Stretching zero-point energy of diazoethane

Consider the 7 bonds of diazoethane (SMILES CC=[N+]=[N-]), leaving out all other motion: 1 is N–N (1.145 Å, a = 2.46 Å⁻¹); 2 is C–N (1.295 Å, a = 2.2 Å⁻¹); 3 is C–C (1.504 Å, a = 1.75 Å⁻¹); 4 is C–H (1.092 Å, a = 1.91 Å⁻¹); 5 and 6 are C–H (1.104 Å, a = 1.97 Å⁻¹); 7 is C–H (1.100 Å, a = 1.93 Å⁻¹). With Δrᵢ a bond's extension and aᵢ its Morse parameter, let xᵢ = aᵢΔrᵢ ∈ ℝ, pᵢ = −i∂/∂xᵢ and yᵢ = 1 − exp(−xᵢ). Wilson's kinetic matrix and B3LYP/def2-SVP force constants, rounded and without couplings under 0.4%, give symmetric matrices g and f. In cm⁻¹, H = p·gp + y·fy, with

p·gp = 14.6p₁² + 12.6p₂² + 8.6p₃² + 66.1p₄² + 70.4(p₅² + p₆²) + 67.5p₇² − 13p₁p₂ − 5.7p₂p₃ − 5.1(p₂p₄ + p₃p₄) − 3.6(p₃p₅ + p₃p₆) − 3.4p₃p₇ − 3.2(p₅p₆ + p₅p₇ + p₆p₇),
y·fy = 76700y₁² + 49600y₂² + 40200y₃² + 39100y₄² + 33400(y₅² + y₆²) + 36100y₇² + 9600y₁y₂ + 680y₁y₃ − 1200y₁y₄ + 4200y₂y₃ + 2300y₂y₄ + 990y₃y₄ + 2100(y₃y₅ + y₃y₆) + 560y₃y₇ + 670y₅y₆ + 290(y₅y₇ + y₆y₇).

Bound its lowest eigenvalue E. All claims are about this model, not about experiment.

Bounds, including any figure marked "at least", are rounded outwards (lower ones down, upper ones up); within lower bounds, ε and d·η/2 are rounded up, and the bonds' energies down. The percentages below come from the printed numbers.

Uncoupled, each bond would be a Morse oscillator with energy √(gᵢᵢfᵢᵢ) − gᵢᵢ/4, in all 1054.565 + 787.394 + 585.830 + 1591.116 + 2·1515.814 + 1544.134 = 8594.667. Since |2gᵢⱼpᵢpⱼ| ≤ ε(gᵢᵢpᵢ² + gⱼⱼpⱼ²) for ε = |gᵢⱼ|/√(gᵢᵢgⱼⱼ), and likewise for f, paying for the cross terms leaves the shares (0.52, 0.157, 0.4, 0.804, 0.879, 0.879, 0.881) of the gᵢᵢ and (0.904, 0.847, 0.866, 0.949, 0.955, 0.955, 0.982) of the fᵢᵢ. So E ≥ 723.63 + 287.78 + 345.19 + 1390.98 + 2·1389.46 + 1437.07 = 6963.57, and with one quantum in bond 2 the next level is at least 7536.18.

Completing a square with any vector field F(x) gives p·gp ≥ div F − F·g⁻¹F. Take F = N(y − η) for a matrix N with diagonal d, so that div F = Σdᵢ(1 − yᵢ), and put η = f⁻¹d/2. What remains is a quadratic form, and

E ≥ tr N − d·η/2 whenever f − Nᵀg⁻¹N ⪰ 0.

For N = diag(753.5, 423.7, 350.4, 1466.3, 1466.9, 1466.9, 1483.8) that matrix has the pivots 24700, 23000, 21300, 3080, 2220, 1800, 2.30, and E ≥ 7411.5 − 63.44. The choice N = √(gf) makes the matrix vanish. Its trace is half the sum of the harmonic frequencies 1019.5, 1393.2, 2241.0, 3025.2, 3085.9, 3140.8, 3216.1, which before their rounding is at least 8560.83. It has d = (1025.74, 735.13, 569.34, 1605.44, 1532.43, 1532.43, 1560.33) and η = (0.00644, 0.00610, 0.00513, 0.0204, 0.0225, 0.0225, 0.0214), whose unrounded values give d·η/2 ≤ 74.48.

From above, take the product of exp(−bᵢ(1 − mᵢ)xᵢ + bᵢyᵢ), with b = (72.48, 62.74, 68.37, 24.32, 21.78, 21.78, 23.13) and means ⟨y⟩ = m = (0.00662, 0.00663, 0.00534, 0.0204, 0.0225, 0.0225, 0.0214). Its energy is 4260.79 (kinetic) + 4260.84 (variances) + 75.35 (m·fm). Ritz's method multiplies it by polynomials in y. Each distance below is to the best opposite bound, 8486.35 or 8486.71, relative to the anharmonic correction 74.48.

method | bound | distance | time
N diagonal | ≥ 7348.06 | 1530% | 40 ms
N on bonds that meet (27 entries) | ≥ 8457.3 | 39% | 50 ms
N full (49 entries) | ≥ 8486.35 | 0.48% | 20 ms
degree 0 (1 function) | ≤ 8597.0 | 149% | 50 ms
degree 2 (36 functions) | ≤ 8494.7 | 11% | 50 ms
degree 4 (330 functions) | ≤ 8487.35 | 1.3% | 60 ms
degree 6 (1716 functions) | ≤ 8486.76 | 0.55% | 100 ms
degree 8 (6435 functions) | ≤ 8486.71 | 0.48% | 300 ms

Temple's inequality cannot start, since 7536.18 is 951 below the trial energy. So 8486.35 ≤ E ≤ 8486.71 for diazoethane, and the uncoupled value is too high by at least 100.

Forcing some entries of N to zero, and maximizing its trace again, shows what the 5 kinds of pair with the largest |NᵢⱼNⱼᵢ| are worth; the loss is the fall in the lower bound. Couplings are relative to the geometric mean of the diagonal, and the correlation of the y's is the Ritz state's.

pairs | bonds | in g | in f | correlation | loss
(1,2) | N–N, C–N | −0.479 | 0.078 | −0.290 | 380
(2,3) | C–N, C–C | −0.274 | 0.047 | −0.173 | 150
(3,4) | C–C, C–H | −0.107 | 0.012 | −0.054 | 88
(2,4) | C–N, C–H | −0.088 | 0.026 | −0.058 | 36
(3,7) | C–C, C–H | −0.071 | 0.007 | −0.036 | 48

For other masses, recalculate the full N, and the Ritz value at degree 8 with b and m adapted to the new g. A deuteron on bond 4 makes g₄₄ = 35.61 and 8061.28 ≤ E ≤ 8061.66. A deuteron on bond 5 makes g₅₅ = 37.97 and 8085.58 ≤ E ≤ 8085.95. A deuteron on bond 7 makes g₇₇ = 36.37 and 8077.67 ≤ E ≤ 8078.04. In this model deuterium therefore prefers bond 4 (C–H), by at least 16 cm⁻¹.

Gaps and ratios use the printed bounds unless stated. Intermediate decimals and uncertified values are each rounded from full precision. The final lower bound is that of the full N, kept to eight decimals.